A ladder of bounds on the lowest ¹A₁′, ³E₁′ and ¹E₂′ levels of H₇⁵⁺ (regular heptagon, R = 3 bohr)

Two electrons move in the continuum around fixed nuclei: H(1), H(2), H(3), H(4), H(5), H(6) and H(7) go round a regular heptagon of side R, where R = 3. In atomic units Ĥ = h₁ + h₂ + 1/r₁₂, with h = −∇²/2 − 1/r_H(1) − 1/r_H(2) − 1/r_H(3) − 1/r_H(4) − 1/r_H(5) − 1/r_H(6) − 1/r_H(7). Energies omit the nuclear repulsion, 7·1/3 + 7·1/5.406 + 7·1/6.741 ≈ 4.667. The point group is D7h, with H(1) at (3.46, 0, 0) and the others placed by symmetry. In each of the sectors ¹A₁′ (totally symmetric), ³E₁′ (transforming like x) and ¹E₂′ (transforming like x² − y²), the levels are E₀ ≤ E₁ ≤ …, with each multiplet counted once. Enclose E₀.

Bounds are rounded outwards (lower ones and ρ down, upper ones up). Percentage gaps come from the printed numbers.

The simplest bound unites the centres. With the hydrogen-like g_A = −∇²/2 − 7/r_A, h = (1/7)g_H(1) + (1/7)g_H(2) + (1/7)g_H(3) + (1/7)g_H(4) + (1/7)g_H(5) + (1/7)g_H(6) + (1/7)g_H(7), so dropping the repulsion and filling each g's shells gives at least −49 for singlets (1s²) and −30.625 for triplets (1s 2s). The states of h below −1.08 are counted by the eigenvalues above 1 of its Birman–Schwinger kernel. Expanding that in 1995 Sturmians, with a bound on the rest, shows that eigenvalue number 19 is at most 0.999, so there are only 18: 3×a₁′ + 2×e₁′ + e₂′ + 2×e₃′ + a₂″ + e₁″ + e₂″. Gaussian orbitals |i⟩ approximate those, and e₁′ + e₁″ + e₃′ more allow for correlation. Bounds on their residuals prove h ≥ Σ eᵢ|i⟩⟨i| − 1.08(1 − P), where P projects on all 24. These are the main ones used below, with their radius about the centre of charge and their e:

orbital | √⟨r²⟩ | e
1a₁′ | 3.20 | −2.0174
1e₁′ | 3.42 | −1.9345
1e₂′ | 3.61 | −1.7785
1e₃′ | 3.77 | −1.6022
2a₁′ | 2.9 | −1.5151

¹A₁′ has 3·4/2 (a₁′⊗a₁′) + 3·4/2 (e₁′⊗e₁′) + 1·2/2 (e₂′⊗e₂′) + 3·4/2 (e₃′⊗e₃′) + 1·2/2 (a₂″⊗a₂″) + 2·3/2 (e₁″⊗e₁″) + 1·2/2 (e₂″⊗e₂″) = 24 configurations. ³E₁′ has 3·3 (a₁′⊗e₁′) + 3·1 (e₁′⊗e₂′) + 1·3 (e₂′⊗e₃′) + 3·2/2 (e₃′⊗e₃′) + 1·2 (a₂″⊗e₁″) + 2·1 (e₁″⊗e₂″) = 22 configurations. ¹E₂′ has 3·1 (a₁′⊗e₂′) + 3·4/2 (e₁′⊗e₁′) + 3·3 (e₁′⊗e₃′) + 1·3 (e₂′⊗e₃′) + 1·1 (a₂″⊗e₂″) + 2·3/2 (e₁″⊗e₁″) = 25 configurations. Without repulsion a configuration has its bare energy, the sum of its e. A state with an electron outside P is only known to lie above −2.0174 − 1.08 = −3.0974, a ceiling on every bound from these orbitals. Bazley's projection restores part of the repulsion: by Cauchy–Schwarz, 1/r₁₂ is at least the operator that is (Q r₁₂ Q)⁻¹ on a set Q of configurations and 0 elsewhere, so that replacement lowers every level.

Alone in Q, a configuration is lifted by 1/⟨r₁₂⟩, which is less than its true ⟨1/r₁₂⟩, while the others stay at their bare energies. The lowest few are:

sector | configuration | bare | ⟨r₁₂⟩ | bare + 1/⟨r₁₂⟩ | ⟨1/r₁₂⟩
¹A₁′ | (1a₁′)² | −2.0174 − 2.0174 = −4.0348 | 4.166 | −3.79 | 0.319
¹A₁′ | (1e₁′)² | −1.9345 − 1.9345 = −3.8690 | 4.254 | −3.63 | 0.376
¹A₁′ | (1e₂′)² | −1.7785 − 1.7785 = −3.5570 | 4.636 | −3.34 | 0.341
¹A₁′ | 1a₁′ 2a₁′ | −2.0174 − 1.5151 = −3.5325 | 3.886 | −3.28 | 0.352
³E₁′ | 1a₁′ 1e₁′ | −2.0174 − 1.9345 = −3.9519 | 5.389 | −3.77 | 0.204
³E₁′ | 1e₁′ 1e₂′ | −1.9345 − 1.7785 = −3.7130 | 4.628 | −3.50 | 0.258
³E₁′ | 1e₁′ 2a₁′ | −1.9345 − 1.5151 = −3.4496 | 4.330 | −3.22 | 0.276
³E₁′ | 1e₂′ 1e₃′ | −1.7785 − 1.6022 = −3.3807 | 4.880 | −3.18 | 0.250
¹E₂′ | (1e₁′)² | −1.9345 − 1.9345 = −3.8690 | 4.437 | −3.64 | 0.309
¹E₂′ | 1a₁′ 1e₂′ | −2.0174 − 1.7785 = −3.7959 | 4.274 | −3.56 | 0.365
¹E₂′ | 1e₁′ 1e₃′ | −1.9345 − 1.6022 = −3.5367 | 4.624 | −3.32 | 0.341
¹E₂′ | 1e₂′ 1e₃′ | −1.7785 − 1.6022 = −3.3807 | 3.545 | −3.10 | 0.416

With Q made of all configurations of the lowest orbitals (50 s in all), each sector's first two levels are bounded as follows:

orbitals | size of Q in ¹A₁′ | E₀ ≥ | E₁ ≥ | size of Q in ³E₁′ | E₀ ≥ | E₁ ≥ | size of Q in ¹E₂′ | E₀ ≥ | E₁ ≥
1 | 1 | −3.8690 | −3.7948 | 0 | −3.9519 | −3.7130 | 0 | −3.8690 | −3.7959
3 | 2 | −3.8059 | −3.5570 | 1 | −3.7664 | −3.7130 | 1 | −3.7959 | −3.6437
5 | 3 | −3.8059 | −3.5516 | 2 | −3.7650 | −3.4826 | 2 | −3.6733 | −3.5367
7 | 4 | −3.8059 | −3.5509 | 3 | −3.7649 | −3.4775 | 4 | −3.6732 | −3.4727
9 | 7 | −3.8020 | −3.5493 | 4 | −3.7620 | −3.4775 | 5 | −3.6713 | −3.4727
18 | 16 | −3.8010 | −3.5445 | 13 | −3.7602 | −3.4743 | 14 | −3.6689 | −3.4695
20 | 19 | −3.8010 | −3.5443 | 17 | −3.7602 | −3.4742 | 19 | −3.6688 | −3.4692
24 | 24 | −3.8010 | −3.5438 | 22 | −3.7601 | −3.4739 | 25 | −3.6688 | −3.4687

For a normalized ψ of K symmetrized correlated Gaussians, λ = ⟨Ĥ⟩ is an upper bound and r = (Ĥ − λ)ψ is the residual. If λ < ρ ≤ E₁, then (Ĥ − E₀)(Ĥ − ρ) ≥ 0, which gives Temple's E₀ ≥ λ − ‖r‖²/(ρ − λ). Even with half its kinetic energy, h is certified to stay above −3.6. So with T the electrons' kinetic energy and any s > 0, Ĥ + c ≥ (T + s)/2 for c = 7.2 + s/2. Dividing the product by Ĥ + c discounts the residual's short wavelengths, and gives the weighted bound E₀ ≥ λ − μ(ρ + c)/(ρ − λ) for a certified μ ≥ 2⟨r|(T + s)⁻¹|r⟩. Both norms are rounded up far enough to cover the rounding of λ.

¹A₁′ has ρ = −3.544, s = 2 and c = 8.2:

K | λ | ‖r‖² | μ | Temple's bound | weighted bound | seconds
1 | −3.699 | 0.520 | 0.109 | −7.06 | −6.974 | 0.2
2 | −3.747 | 0.455 | 0.0456 | −5.99 | −4.793 | 0.3
4 | −3.773 | 0.354 | 0.0202 | −5.32 | −4.184 | 0.8
8 | −3.784 | 0.218 | 0.00694 | −4.693 | −3.919 | 2.2
16 | −3.7871 | 0.108 | 0.00155 | −4.232 | −3.8168 | 5.0
32 | −3.78777 | 0.0575 | 0.000252 | −4.024 | −3.79259 | 18
64 | −3.787874 | 0.0221 | 2.58×10⁻⁵ | −3.8785 | −3.788367 | 66

In the last row ρ − λ = 0.243874, so the weighted bound subtracts 2.58×10⁻⁵·4.656/0.243874 ≤ 0.000493.

³E₁′ has ρ = −3.474, s = 2 and c = 8.2:

K | λ | ‖r‖² | μ | Temple's bound | weighted bound | seconds
1 | −3.645 | 0.536 | 0.117 | −6.78 | −6.879 | 0.2
2 | −3.689 | 0.459 | 0.0563 | −5.83 | −4.927 | 0.3
4 | −3.727 | 0.424 | 0.0295 | −5.41 | −4.279 | 0.7
8 | −3.740 | 0.300 | 0.0113 | −4.87 | −3.941 | 1.6
16 | −3.7458 | 0.155 | 0.00217 | −4.317 | −3.7836 | 4.6
32 | −3.74679 | 0.0693 | 0.000382 | −4.001 | −3.75341 | 17
64 | −3.746944 | 0.0296 | 5.26×10⁻⁵ | −3.856 | −3.747855 | 64

In the last row ρ − λ = 0.272944, so the weighted bound subtracts 5.26×10⁻⁵·4.726/0.272944 ≤ 0.000911.

¹E₂′ has ρ = −3.469, s = 2 and c = 8.2:

K | λ | ‖r‖² | μ | Temple's bound | weighted bound | seconds
1 | −3.531 | 0.642 | 0.132 | −13.9 | −13.604 | 0.2
2 | −3.602 | 0.559 | 0.0543 | −7.81 | −5.534 | 0.3
4 | −3.634 | 0.511 | 0.0343 | −6.74 | −4.618 | 0.7
8 | −3.648 | 0.293 | 0.0107 | −5.29 | −3.931 | 1.7
16 | −3.6530 | 0.159 | 0.00273 | −4.518 | −3.7232 | 4.9
32 | −3.6541 | 0.0989 | 0.000546 | −4.189 | −3.6681 | 17
64 | −3.65432 | 0.0395 | 7.98×10⁻⁵ | −3.868 | −3.65636 | 62

In the last row ρ − λ = 0.18532, so the weighted bound subtracts 7.98×10⁻⁵·4.731/0.18532 ≤ 0.00204.

Here are the lower bounds together. In brackets is each one's gap to the best upper bound, relative to the ionization energy (the ion's ground energy, from a separate trial function, less this level's upper bound: −2.012 + 3.787 = 1.775 for ¹A₁′, −2.012 + 3.746 = 1.734 for ³E₁′, −2.012 + 3.654 = 1.642 for ¹E₂′).

method | ¹A₁′ | ³E₁′ | ¹E₂′
united centres | −49 (2547%) | −30.625 (1550%) | −49 (2762%)
bare | −4.0348 (14%) | −3.9519 (12%) | −3.8690 (13%)
Bazley, one configuration | −3.8690 (4.6%) | −3.7664 (1.1%) | −3.7959 (8.6%)
Bazley, 24 orbitals | −3.8010 (0.74%) | −3.7601 (0.76%) | −3.6688 (0.88%)
Temple | −3.8785 (5.1%) | −3.856 (6.3%) | −3.868 (13%)
weighted | −3.788367 (0.028%) | −3.747855 (0.053%) | −3.65636 (0.12%)
E₀ ∈ | [−3.788367, −3.787874] | [−3.747855, −3.746944] | [−3.65636, −3.65432]

³E₁′ − ¹A₁′ is in [0.040019, 0.041423], and the first row whose bound on ³E₁′ proves that order is "Bazley, one configuration". ¹E₂′ − ¹A₁′ is in [0.131514, 0.134047], and the first row whose bound on ¹E₂′ proves that order is "Bazley, 24 orbitals". Adding at least 4.666 for the centres puts ¹A₁′ above 0.877, at least 1.877 above separated ground-state H + H + H⁺ + H⁺ + H⁺ + H⁺ + H⁺ (−1/2 − 1/2 = −1). Adding at least 4.666 for the centres puts ³E₁′ above 0.918, at least 1.918 above separated ground-state H + H + H⁺ + H⁺ + H⁺ + H⁺ + H⁺. The lowest triplet is ³E₁′, as the same methods give ³A₂′ ≥ −3.6445, ³E₂′ ≥ −3.5736, ³E₃′ ≥ −3.5400 and at least −3.2842 in every other sector. The last trial functions have these means, which are not bounds (Σ runs over the electrons, and equivalent centres are averaged):

state | kinetic energy | r₁₂ | 1/r₁₂ | Σ1/r_H(1)
¹A₁′ | 0.799 | 5.54 | 0.199 | 0.684
³E₁′ | 0.887 | 5.79 | 0.185 | 0.688
¹E₂′ | 1.032 | 6.02 | 0.176 | 0.695